Bottom of the lowest band, from local energies, in a tetragonal lattice with space group P4cc

A particle in the infinite continuum has H = −∇² + V, where

V = −0.2 C₁ + 0.2 C₂ − 0.1 C₃
C₁ = cos x + cos y
C₂ = sin 2z
C₃ = sin 2x sin y cos z − sin x sin 2y cos z

The coordinates are the phases bᵢ·r of the cell's reciprocal basis, so ∇² = ∂x² + ∂y² + 0.75∂z², with energies in units of ħ²b₁²/2m. Reciprocal vectors G = (h, j, l) have integer entries, and |G|² = h² + j² + 0.75l². Bound the least energy E₀, which is measured from V's mean.

Bounds are rounded outwards (lower ones down, upper ones up). Percentages come from the printed numbers.

Term by term V ≥ −(0.2×2 + 0.2×1 + 0.1×2) = −0.8, and subdividing the cell proves V ≥ v = −0.601. To improve on E₀ ≥ −0.601, write H = (∇ + ∇S)†·(∇ + ∇S) + ε, with S real and periodic. Here ε = V + ∇²S − |∇S|² is the local energy of exp(−S). The first term is nonnegative and annihilates exp(−S), so min ε ≤ E₀ ≤ max ε (Barta).

Build S from C₁, C₂ and C₃. Each symmetrized wave C below has −∇²C = tC, so its coefficient in ∇Cᵢ·∇Cⱼ is that in CᵢCⱼ times (tᵢ + tⱼ − t)/2.

wave | t | size at most
C₁ | 1 | 2
C₂ | 3 | 1
C₃ | 5.75 | 2
C₄ = cos x cos y | 2 | 1
C₅ = cos 2z | 3 | 1
C₆ = cos 2x + cos 2y | 4 | 2
C₇ = cos x sin 2z + cos y sin 2z | 4 | 2
C₈ = cos x cos y cos 2z | 5 | 1
C₉ = sin 2x sin y sin z − sin x sin 2y sin z | 5.75 | 2
C₁₀ = cos 2x cos 2z + cos 2y cos 2z | 7 | 2
C₁₁ = cos 3x cos y + cos x cos 3y | 10 | 2
C₁₂ = sin 3x sin y cos z − sin x sin 3y cos z | 10.75 | 2
C₁₃ = sin 2x sin y sin 3z − sin x sin 2y sin 3z | 11.75 | 2
C₁₄ = cos 4z | 12 | 1
C₁₅ = cos 3x cos y cos 2z + cos x cos 3y cos 2z | 13 | 2
C₁₆ = cos 4x + cos 4y | 16 | 2
C₁₇ = cos 3x cos 3y | 18 | 1
C₁₈ = cos 4x cos 2z + cos 4y cos 2z | 19 | 2
C₁₉ = cos 4x cos 2y + cos 2x cos 4y | 20 | 2
C₂₀ = cos 3x cos 3y cos 2z | 21 | 1
C₂₁ = cos 4x cos 2y cos 2z + cos 2x cos 4y cos 2z | 23 | 2

C₁² = 1 + 2 C₄ + (1/2) C₆, so |∇C₁|² = 1 − (1/2) C₆
C₁C₂ = C₇, so ∇C₁·∇C₂ = 0
C₁C₃ = (1/2) C₁₂, so ∇C₁·∇C₃ = −C₁₂
C₂² = 1/2 − (1/2) C₁₄, so |∇C₂|² = 3/2 + (3/2) C₁₄
C₂C₃ = (1/2) C₉ + (1/2) C₁₃, so ∇C₂·∇C₃ = (3/4) C₉ − (3/4) C₁₃
C₃² = 1/4 − (1/4) C₄ + (1/4) C₅ − (1/8) C₆ − (1/4) C₈ − (1/8) C₁₀ + (1/4) C₁₁ + (1/4) C₁₅ − (1/8) C₁₆ − (1/4) C₁₇ − (1/8) C₁₈ + (1/8) C₁₉ − (1/4) C₂₀ + (1/8) C₂₁, so |∇C₃|² = 23/16 − (19/16) C₄ + (17/16) C₅ − (15/32) C₆ − (13/16) C₈ − (9/32) C₁₀ + (3/16) C₁₁ − (3/16) C₁₅ + (9/32) C₁₆ + (13/16) C₁₇ + (15/32) C₁₈ − (17/32) C₁₉ + (19/16) C₂₀ − (23/32) C₂₁

For S = s₁C₁ + s₂C₂ + s₃C₃, ε has mean −s₁² − 1.5 s₂² − 1.4375 s₃², and its terms include C₁ times −0.2 − s₁, C₂ times 0.2 − 3 s₂ and C₃ times −0.1 − 5.75 s₃.

The coefficients −0.2, 1/15 and −2/115 would make ∇²S cancel V. Tuned for a term-by-term estimate, S = −0.2 C₁ + 0.067 C₂ − 0.017 C₃ gives
ε = −0.0471489375 − 0.001 C₂ − 0.00225 C₃ + 0.0003431875 C₄ − 0.0003070625 C₅ + 0.02013546875 C₆ + 0.0002348125 C₈ + 0.0017085 C₉ + 0.00008128125 C₁₀ − 0.0000541875 C₁₁ + 0.0068 C₁₂ − 0.0017085 C₁₃ − 0.0067335 C₁₄ + 0.0000541875 C₁₅ − 0.00008128125 C₁₆ − 0.0002348125 C₁₇ − 0.00013546875 C₁₈ + 0.00015353125 C₁₉ − 0.0003431875 C₂₀ + 0.00020771875 C₂₁.
The waves add up to at most 0.07594 in size, so E₀ ≥ −0.1231.

Tuned for the true minimum, S = −0.18 C₁ + 0.065 C₂ − 0.016 C₃ gives
ε = −0.0391055 − 0.02 C₁ + 0.005 C₂ − 0.008 C₃ + 0.000304 C₄ − 0.000272 C₅ + 0.01632 C₆ + 0.000208 C₈ + 0.00156 C₉ + 0.000072 C₁₀ − 0.000048 C₁₁ + 0.00576 C₁₂ − 0.00156 C₁₃ − 0.0063375 C₁₄ + 0.000048 C₁₅ − 0.000072 C₁₆ − 0.000208 C₁₇ − 0.00012 C₁₈ + 0.000136 C₁₉ − 0.000304 C₂₀ + 0.000184 C₂₁.
At (π/2, π/2, 0), ε ≈ −0.0795, and subdivision proves −0.0858 ≤ ε ≤ 0.046 everywhere.

Since min ε is concave in S, it can be maximized numerically, and then proved by subdivision. The listed waves join S in order of their terms' sizes in the last ε above. The shortfall is measured from the upper end of −0.04638721 ≤ E₀ ≤ −0.04638720, which Ritz's method and a Schur complement give in 456 fully symmetric functions (the ground state is positive, so it has that symmetry).

waves in S | rounded coefficients of C₁, C₂, C₃ | E₀ ≥ | relative shortfall | time
C₁, C₂ and C₃ | −0.18, 0.065, −0.016 | −0.0857 | 85% | 0.1 s
+ C₆, C₁₂ | −0.20, 0.065, −0.017 | −0.0585 | 26% | 0.1 s
+ C₉, C₁₃, C₁₄ | −0.20, 0.067, −0.017 | −0.0512 | 10% | 0.3 s
+ C₄, C₅, C₁₉, C₂₀, C₂₁ | −0.20, 0.067, −0.017 | −0.0505 | 8.9% | 0.7 s
+ C₇, C₈, C₁₀, C₁₁, C₁₅, C₁₆, C₁₇, C₁₈ | −0.20, 0.067, −0.017 | −0.0489 | 5.4% | 0.9 s
+ 21 more from the previous row's ε | −0.20, 0.067, −0.017 | −0.04656 | 0.37% | 1.8 s

Second-order perturbation theory gives −0.2²×1/1 − 0.2²×(1/2)/3 − 0.1²×(1/4)/5.75 ≈ −0.04710, which is provably too low, by about 1.5% of |E₀|.

Scale V by λ, and compare the first row's bound and relative shortfall with those of the Schur complement on the 13 functions of least t, which lowers λV among the rest to a floor proved afresh for each λ. Barta's bounds use the unrounded coefficients.

λ | E₀ at most | floor of λV | rounded coefficients in S | Barta | Schur
1 | −0.04638720 | −0.601 | −0.18, 0.065, −0.016 | −0.0857 (85%) | −0.04638752 (0.00069%)
4 | −0.63009 | −2.41 | −0.49, 0.23, −0.048 | −0.862 (37%) | −0.63055 (0.073%)
16 | −5.27 | −9.61 | −1.1, 0.59, −0.12 | −5.78 (9.7%) | −5.70 (8.2%)

The Schur bound is the higher at each of these depths.